An image state outside a dielectric in a parallel magnetic field

The image charge is 0.5, and its plane lies β = 1 behind the wall, so v = 0.125/(z + 1). In atomic units H = −½ d²/dz² + V on the continuum z > 0, with a hard wall at 0 and V = −v + 0.00005z², for B = 0.01 and an orbit centred on the wall. Enclose E, the third level.

Bounds are rounded outwards (lower ones down, upper ones up), and coefficients so as to lower each tangent and raise the parabola. Gaps and percentages come from the printed numbers.

Near 0, v ≈ 0.125 − 0.125z, and far out v ≈ 0.125/z − 0.125/z². Since V ≥ −0.125/z, the Coulomb level with two nodes, n = 3, gives E ≥ −0.125²/(2·3²) = −1/1152. V is convex in 1/z, so it lies above its tangent at z = 16, 0.03796 − 0.5204/z. Hence E ≥ 0.03796 − 0.5204²/(2·3²) ≥ 0.02291. V is concave in z², so it lies below the parabola −0.0077 + 0.00005472z² that touches at z = 23. Its frequency is ω = √0.00010944, so E ≤ −0.0077 + 5.5ω ≤ 0.04984.

Some values, each from the unrounded v:
z | z·v | V | tangent | parabola
0.6 | 0.0469 | −0.0781 | −0.829 | −0.00768
2 | 0.0833 | −0.0415 | −0.222 | −0.00748
5 | 0.104 | −0.0196 | −0.0661 | −0.00633
10 | 0.114 | −0.00636 | −0.0141 | −0.00223
20 | 0.119 | 0.0140 | 0.0119 | 0.0142
30 | 0.121 | 0.0410 | 0.0206 | 0.0415
50 | 0.123 | 0.123 | 0.0276 | 0.129
100 | 0.124 | 0.499 | 0.0328 | 0.540

Temple's E ≥ ⟨H⟩ − variance/(ρ − ⟨H⟩) needs a floor ρ under all but three levels. The tangent at z = 19, with n = 4, gives 0.05383 − 0.7988²/(2·4²) ≥ 0.03388, which is below E. Counting nodes in a staircase below V gives ρ = 0.0659.

Lehmann's and Ritz's bounds from z (1 + αz)exp(−αz), with a geometric sequence of α chosen afresh in each row. The moments (uncertified) are Ritz's, and the variance is that of the mixture with the highest Temple bound. Gaps are relative to the last ⟨v⟩.
functions | first α | ratio | ⟨z⟩ | ⟨v⟩ | variance | lower | upper | gap/⟨v⟩ | seconds, given the α
3 | 0.17 | 1.3 | 19.1 | 0.0138 | 2.3e-4 | 0.024 | 0.056 | 3.5 | 0.01
4 | 0.2 | 1.2 | 23.2 | 0.00884 | 2.0e-4 | 0.037 | 0.051 | 1.6 | 0.02
5 | 0.2 | 1.3 | 22.1 | 0.00893 | 1.3e-4 | 0.0414 | 0.0485 | 0.79 | 0.02
7 | 0.2 | 1.2 | 20.3 | 0.00921 | 3.0e-5 | 0.0451 | 0.0464 | 0.14 | 0.02
10 | 0.1 | 1.2 | 20.5 | 0.00907 | 9.1e-6 | 0.04575 | 0.04613 | 0.042 | 0.03
14 | 0.09 | 1.2 | 20.6 | 0.00902 | 1.8e-6 | 0.046037 | 0.046077 | 0.0044 | 0.04
19 | 0.1 | 1.2 | 20.6 | 0.00902 | 1.8e-7 | 0.0460661 | 0.0460716 | 6.1e-4 | 0.06

So 0.0460661 ≤ E ≤ 0.0460716. Half of the variance comes from z < 38 with three functions, and from z < 37 with 19. Relative to ⟨v⟩, the earlier lower bounds fall short of the best upper one by 520% (Coulomb) and 257% (tangent).

Varying B:
B | tangent | parabola | lower | upper
0.0035 | 0.00615 | 0.01613 | 0.0135553 | 0.0135598
0.007 | 0.01501 | 0.03415 | 0.030811 | 0.030826
0.01 | 0.02291 | 0.04984 | 0.0460661 | 0.0460716
0.014 | 0.03381 | 0.07099 | 0.066640 | 0.066733
0.028 | 0.0727 | 0.14565 | 0.14026 | 0.14039